Slicing a valley into transverse oscillators

A particle in two dimensions has H = −∇² + V with V = 3x⁴ − 3x³ + (y − x/4)² (ħ²/2m = 1). E₀ is its lowest energy. Bound E₀ from below by solving for y at fixed x, and from above by a trial state.

Bounds are rounded outwards (lower ones down, upper ones up). Gaps and percentages come from the rounded numbers as printed.

At fixed x the y oscillator has energy at least 1. So E₀ is at least the lowest level of a particle on the line, for which now V = 3x⁴ − 3x³ + 1. For real W(x), integrating ‖ψ′ + Wψ‖² by parts gives H = A†A + U, with A = d/dx + W and U = V + W′ − W². As A†A ≥ 0, E₀ ≥ inf U, and a number lies under U if the difference can be written with no negative term.

With W = ax, U = 3x⁴ − 3x³ − a²x² + a + 1, and inf U is largest near a = 0.699. For W = x,
  W′ = 1 and W² = x²
  U = 3x⁴ − 3x³ − x² + 2
  U − 7/8 = 3x⁴ − 3x³ − x² + 9/8 = 3(x² − x/2 − 3/8)² + (1/2)(x − 9/8)² + 9/128 ≥ 0
so E₀ ≥ 7/8 = 0.875.

With W = bx + a, U = 3x⁴ − 3x³ − b²x² − 2abx − a² + b + 1, and inf U is largest near a = −0.457 and b = 1.21. For W = 5x/4 − 1/2,
  W′ = 5/4 and W² = 25x²/16 − 5x/4 + 1/4
  U = 3x⁴ − 3x³ − 25x²/16 + 5x/4 + 2
  U − 3/2 = 3x⁴ − 3x³ − 25x²/16 + 5x/4 + 1/2 = 3(x² − x/2 − 2/5)² + (7/80)(x + 2/7)² + 9/700 ≥ 0
so E₀ ≥ 3/2 = 1.5.

Upper bound, in the plane. Under ψ², let x and y − κx/4 be independent Gaussians with variances α and β, and means x₀ and 0. The Gaussian has ⟨H⟩ = 1/(4α) + 1/(4β) + κ²/(64β) + 3x₀⁴ − 3x₀³ + 18x₀²α − 9x₀α + 9α² + β + (1 − κ)²(x₀²/16 + α/16), and α = 1/4, β = 1/2, κ = 1/2 and x₀ = 1/3 give E₀ ≤ 1 + 1/2 + 1/128 + 103/432 + 1/2 + 13/2304 = 15565/6912 < 2.252.

So 1.500 ≤ E₀ ≤ 2.252, a gap of 30% of the zero-point energy (2.51). Numerically (uncertified) E₀ ≈ 2.1959. On the same scale the lower bounds 0.875 and 1.500 miss it by 53% and 28%, and the upper by 2.2%. The problem on the line has its level near 2.1848, so slicing causes 1.6% of the best lower bound's miss.